How densely can bosons fill a Landau level with some angular momenta forbidden?

Bosons with three flavours occupy one Landau level of the infinite plane, with magnetic length 1, and m is a pair's relative angular momentum. We bound the greatest filling ν, in particles per flux quantum, at which (a) no pair has m = 0 or 3; (b) no pair has m = 0, 2 or 4; (c) no pair has m = 0, 1, 2, 3 or 4.

Ceilings on ν are rounded up, and ratios come from the printed numbers.

The guiding centres Rⱼ have a structure factor s = ⟨|Σⱼ exp(ik·Rⱼ)|²⟩/N ≥ 0, averaged over angles and without the mean density's peak. Write x = k² and [f] = ∫s f exp(−x/2) dx. A particle has on average aₘ = 2ν − 2(−1)ᵐ + [Lₘ] ≥ 0 partners of relative angular momentum m, with Laguerre's Lₘ(x). Swapping a pair's flavours gives (−1)ᵐ, so the SU(3) generators' structure factor, also nonnegative, has moments [Lₘ]′ = 16/3 + (2/3)aₘ for even m and −16/3 − (4/3)aₘ for odd m. A nonnegative function has a nonnegative moment, and adding amplitudes until only ν is left caps ν. Interval arithmetic proves each inequality for all x ≥ 0.

(a) a₀ = a₃ = 0. Laughlin's Π(zᵢ − zⱼ)², in one flavour, reaches ν = 1/2.
W = L₀ ≥ 0

So 0 ≤ [W] = 2 − 2ν, and ν ≤ 1.0000.

(b) a₀ = a₂ = a₄ = 0. Halperin's state, with powers 6 (like) and 5 (unlike), reaches ν = 3/16.
W = 0.391L₀ + (157/750)L₁ + (569/3000)L₂ + 0.096L₃ + (149/1500)L₄ + (11/375)L₅ − (1/150)L₆ − 0.006L₇ = 1.002 − (502/375)x + 1.141x²/2 − (133/300)x³/6 − 0.064x⁴/24 + (41/300)x⁵/120 − (73/1500)x⁶/720 + 0.006x⁷/5040 ≥ 0
Y = 0.255L₀ + 0.157L₁ + 0.113L₂ + 0.072L₃ + 0.046L₄ + 0.022L₅ + 0.01L₆ = 0.675 − 0.953x + 0.975x²/2 − 0.676x³/6 + 0.306x⁴/24 − 0.082x⁵/120 + 0.01x⁶/720 ≥ 0

x | 0.5 | 1 | 1.8 | 2 | 4 | 7 | 7.1 | 10
W | 0.466 | 0.158 | 0.001 | 0.005 | 0.273 | 0.009 | 0.007 | 2.311
Y | 0.307 | 0.109 | 0.003 | 0.001 | 0.073 | 0.009 | 0.009 | 0.284

So 0 ≤ [W] + [Y]′ + 0.006a₇ = 1.612 − 2.004ν, and ν ≤ 0.8044.

(c) a₀ = a₁ = a₂ = a₃ = a₄ = 0. Halperin's state, with powers 6 (like) and 5 (unlike), reaches ν = 3/16.
W = 0.459L₀ + 0.25L₁ + 0.167L₂ + 0.083L₃ + 0.042L₄ = 1.001 − 1.001x + 0.668x²/2 − 0.251x³/6 + 0.042x⁴/24 ≥ 0

x | 0.5 | 1.2 | 2.5 | 4 | 6.8 | 9.5 | 15
W | 0.579 | 0.212 | 0.001 | 0.112 | 0.226 | 0.022 | 8.542

So 0 ≤ [W] = 0.67 − 2.002ν, and ν ≤ 0.3347.

Optimized ceilings on ν follow, first from the pair constraints up to a given m, and last with one group of them left out.

Constraints | (a) | (b) | (c) | Time
m ≤ 3 | 1.0000 | – | – | 0.04 s
m ≤ 4 | – | 1.0001 | 0.3334 | 0.05 s
m ≤ 5 | 0.9916 | 1.0001 | 0.3334 | 0.07 s
m ≤ 7 | 0.9905 | 0.7933 | 0.3334 | 0.08 s
m ≤ 11 | 0.9900 | 0.7044 | 0.3241 | 0.1 s
m ≤ 15 | 0.9900 | 0.6871 | 0.3224 | 0.1 s
m ≤ 19 | 0.9899 | 0.6848 | 0.3222 | 0.2 s
m ≤ 19 without aₘ ≥ 0 | 0.9955 | 0.7913 | 0.3334 | –
m ≤ 19 without the flavour channel | 0.9899 | 1.0001 | 0.3222 | –

So the greatest filling lies (a) between 1/2 and 0.9899, a ratio of 1.98; (b) between 3/16 and 0.6848, a ratio of 3.65; (c) between 3/16 and 0.3222, a ratio of 1.72. With pair constraints alone, the relaxations' optima begin with these uncertified amplitudes, where 0 means under 0.0005:

m | 0 | 1 | 2 | 3 | 4 | 5 | 6 | 7 | 8 | 9
(a) aₘ | 0 | 3.72 | 1.37 | 0 | 6.07 | 0 | 0 | 1.63 | 7.40 | 0
(b) aₘ | 0 | 2.48 | 0 | 2.33 | 0 | 0 | 5.01 | 0 | 2.69 | 0
(c) aₘ | 0 | 0 | 0 | 0 | 0 | 5.26 | 0.70 | 0 | 0 | 0